Weighted clusters for the spin-1/2 XXZ model on the bilayer dice lattice, J = (1, 1, 1), Δ = 1.5

Spins 1/2 sit on the infinite bilayer dice lattice. Its 2D cell has six sites (A1, A2, B1 to B4), and B2(1,0) is B2 shifted by (1,0) cells. Each cell's 15 bonds form three symmetry classes:
class 1, J₁ = 1: A1–B2, A1–B2(1,0), A1–B2(0,1), A1–B3, A1–B3(−1,0), A1–B3(0,−1), A2–B1, A2–B1(1,0), A2–B1(0,1), A2–B4, A2–B4(−1,0), A2–B4(0,−1) (in a layer, making separate nets)
class 2, J₂ = 1: B1–B2, B3–B4 (rungs, making dimers)
class 3, J₃ = 1: A1–A2 (rungs, making dimers)
H = Σ J (SˣᵢSˣⱼ + SʸᵢSʸⱼ + Δ SᶻᵢSᶻⱼ) counts each bond once, with Δ = 1.5 and ħ = 1. Bound the ground-state energy per site, e.

Bounds are rounded outwards (lower ones down, upper ones up). Unless stated otherwise, gaps and percentages come from the printed numbers.

Let t₁, t₂, t₃ be the means of ⟨SˣSˣ + SʸSʸ⟩ over each class and z₁, z₂, z₃ those of ⟨SᶻSᶻ⟩ over each class. Then e = 2t₁ + (1/3)t₂ + (1/6)t₃ + 3z₁ + 0.5 z₂ + 0.25 z₃. One bond splits by its total Sᶻ, with levels −0.875, 0.125, 0.375. Term by term, e ≥ −(5/2) × 0.875 = −2.1875.

Any state bounds e from above. These repeat a unit along the given cell vectors, perhaps with commuting or disjoint gates on top, so that interval arithmetic can evaluate them on the infinite lattice.
optimized unit | repeated by | e ≤
six unentangled spins | (1,0) (0,1) | −0.9375 + 10⁻⁶
six spins with 15 commuting gates exp(−iθSᶻSᶻ), one a bond, in local axes | (1,0) (0,1) | −1.0292
one 16-site and one 2-site cluster | (1,1) (1,−2) | −1.0017
one 16-site and one 8-site cluster joined by five 4-site and one 3-site gate | (2,−2) (1,1) | −1.0290

For Anderson's cluster bound, spread one cell's total couplings, 12 for t₁, 2 for t₂, 1 for t₃, 18 for z₁, 3 for z₂ and 1.5 for z₃, over the matching terms in a cluster, to make an operator W. Averaged over its symmetry copies, ⟨W⟩ = 6e in the ground state, so e ≥ λ/6 for its lowest eigenvalue λ. The weights can be tuned, and other terms added with weights that cancel over equivalent places, since neither changes that average. These are six of 46 clusters tried with tuned weights, each the best trade-off of bound and simplicity in its size range, except V, picked as a weaker contrast:
I, B1 with its four neighbours and one further site: B1, A2, B2, A2(−1,0), A2(0,−1), A1
II, A1 with six of its seven neighbours and one further site: A1, B2, B3(−1,0), B3(0,−1), B2(1,0), B2(0,1), A2, B1
III, a class-1 bond with eight of its nine neighbours: A1, B2, A2, B1, B3(−1,0), B3(0,−1), A1(−1,0), A1(0,−1), B2(1,0), B2(0,1)
IV, a class-1 bond with its nine neighbours and one further site: A1, B2, A2, B1, B3, B3(−1,0), B3(0,−1), A1(−1,0), A1(0,−1), B3(−1,−1), B2(1,0), B2(0,1)
V, a class-1 hexagon with six of its 19 neighbours: A1, B2, A1(−1,0), B2(−1,1), A1(−1,1), B2(0,1), A2, A2(−1,0), A2(−1,1), B1, B1(0,1), B1(−1,1)
VI, a class-1 bond with its nine neighbours and three further sites: A1, B2, A2, B1, B3, B3(−1,0), B3(0,−1), A1(−1,0), A1(0,−1), B3(−1,−1), B2(1,0), B2(0,1), B4(−1,0), B4(0,−1)

The table has certified lower bounds on e, with the number of free weights in brackets. The gap is from a row's best bound to the best trial state's energy, relative to that energy's magnitude, 1.0292.
cluster | sites | bonds by class | equal weights | tuned weights | added pair terms | added four-site terms | gap | seconds
I | 6 | 4+1+1 | −1.2644 | −1.1766 (4) | −1.1651 (10) | −1.1650 (30) | 13% | 0.2
II | 8 | 6+1+1 | −1.1627 | −1.1123 (6) | −1.0922 (18) | −1.0913 (129) | 6.0% | 1
III | 10 | 10+1+1 | −1.1694 | −1.0768 (10) | −1.0682 (28) | not run | 3.8% | 0.8
IV | 12 | 13+1+1 | −1.1435 | −1.0590 (14) | −1.0456 (50) | not run | 1.6% | 4
V | 12 | 12+3+3 | −1.1919 | none free | none free | none free | 16% | 0.3
VI | 14 | 15+3+1 | −1.1131 | −1.0541 (18) | −1.0439 (76) | not run | 1.4% | 40
On VI, tuned weights close 70% of the gap from −1.1131 and added pair terms 12%. The 10 sites of III beat the 12 of V by 0.1237.

Number the sites of III from 1 to 10. Each row's terms share its weight evenly.
for | terms | equal weight | mean in a ground state of that W | tuned weight
t₁ | 1–2 | 1.2 | −0.109 | 1.8
t₁ | 1–5, 1–6 | 2.4 | −0.116 | 2.8
t₁ | 1–9, 1–10 | 2.4 | −0.144 | 3.7
t₁ | 2–7, 2–8 | 2.4 | −0.137 | 2.5
t₁ | 3–4 | 1.2 | −0.247 | 0.4
t₁ | 5–7, 6–8 | 2.4 | −0.318 | 0.8
t₂ | 2–4 | 2 | −0.248 | 2
t₃ | 1–3 | 1 | −0.118 | 1
z₁ | 1–2 | 1.8 | −0.163 | 8.9
z₁ | 1–5, 1–6 | 3.6 | −0.164 | 5.4
z₁ | 1–9, 1–10 | 3.6 | −0.205 | 2.2
z₁ | 2–7, 2–8 | 3.6 | −0.158 | 5
z₁ | 3–4 | 1.8 | −0.206 | −0.8
z₁ | 5–7, 6–8 | 3.6 | −0.231 | −2.7
z₂ | 2–4 | 3 | −0.198 | 3
z₃ | 1–3 | 1.5 | −0.179 | 1.5
Equal weights let t₁ be −0.318 on 5–7 but −0.109 on the equivalent 1–2. Tuning gives these two terms the weights 0.40 and 1.8, and both means become −0.130 in a mixture of the tuned W's lowest states. For total Sᶻ = 0, 1, 2, 3, 4, W's lowest levels are −6.4055, −6.4607, −6.2822, −6.0833, −4.3182, and no other sector goes below the least of them. With these rounded weights, interval Cholesky factorization proves W ≥ −6.4607, so e ≥ −1.0768.

That optimum still tells apart operators that the lattice makes equivalent. Added terms equalize the sets (a), (b) and (c) in turn, each the best of up to four tried, using eight of the 18 further free weights.
set | added terms | mean just before its turn | weight
(a) | Sᶻ₁Sᶻ₄ | 0.183 | −0.13
(a) | Sᶻ₂Sᶻ₃ | 0.179 | −2.36
(a) | Sᶻ₃Sᶻ₅, Sᶻ₃Sᶻ₆ | 0.190 | 1.12
(a) | Sᶻ₃Sᶻ₉, Sᶻ₃Sᶻ₁₀ | 0.193 | 1.24
(a) | Sᶻ₄Sᶻ₇, Sᶻ₄Sᶻ₈ | 0.184 | 0.13
(b) | Sᶻ₂Sᶻ₉, Sᶻ₂Sᶻ₁₀ | 0.184 | −3.75
(b) | Sᶻ₅Sᶻ₆ | 0.194 | 1.85
(b) | Sᶻ₉Sᶻ₁₀ | 0.198 | 1.9
(c) | SˣSˣ + SʸSʸ on 2–9, 2–10 | 0.051 | −1.27
(c) | SˣSˣ + SʸSʸ on 5–6 | 0.065 | 0.48
(c) | SˣSˣ + SʸSʸ on 9–10 | 0.066 | 0.79
The 16 earlier weights are now 2.34, 2.58, 3.45, 3.02, 0.32, 0.29, 2, 1, 6.77, 7.05, 2.92, 2.86, −0.77, −0.83, 3, 1.5. With this rounding, W ≥ −6.4222, so e ≥ −1.0704, a gain of 0.0064. With unrounded weights, the three steps bring 30%, 36% and 34% of the gain. The table's −1.0682 comes from a separate certificate, with all 28 free weights tuned to seven decimals.

The best lower bound is the table's entry for VI with added pair terms, whose certificate isn't printed. So −1.0439 ≤ e ≤ −1.0292, which is 0.0917 to 0.1064 below the unentangled state's −0.9375. Quantum Monte Carlo on 864 sites at temperature 1/40 gives an uncertified −1.0346 ± 0.0002, 63% of the way from the lower bound to the upper.
uncertified mean | optimum of cluster VI | best trial state | difference × coefficient in e
t₁ | −0.0903 | −0.0660 | 0.0486
t₂ | −0.1327 | −0.1006 | 0.0107
t₃ | −0.0755 | −0.0491 | 0.0044
z₁ | −0.2136 | −0.2273 | −0.0411
z₂ | −0.2280 | −0.2359 | −0.0040
z₃ | −0.2063 | −0.2226 | −0.0041
The last column adds up to 0.0145, which differs from cluster VI's gap of 0.0147 owing to rounding.

Retuning cluster IV, without added terms, at other values of Δ gives these bounds, beside some of its uncertified means:
Δ | e ≥ | z₁ | z₂ | z₃
0 | −0.7012 | −0.04 | −0.07 | −0.02
0.5 | −0.7562 | −0.05 | −0.10 | −0.03
1 | −0.8495 | −0.11 | −0.16 | −0.10
2 | −1.3333 | −0.23 | −0.24 | −0.22
2.5 | −1.6263 | −0.24 | −0.24 | −0.23
3.5 | −2.2314 | −0.24 | −0.25 | −0.24
Used as a trial state at another Δ, the original ground state has energy e + (2z₁ + (1/3)z₂ + (1/6)z₃)(Δ − 1.5), which can't be below that row's bound. Since e ≤ −1.0292, Δ = 2.5 gives 2z₁ + (1/3)z₂ + (1/6)z₃ ≥ (−1.6263 + 1.0292)/1 ≥ −0.598 and Δ = 1 gives 2z₁ + (1/3)z₂ + (1/6)z₃ ≤ (−0.8495 + 1.0292)/(−0.5) ≤ −0.359.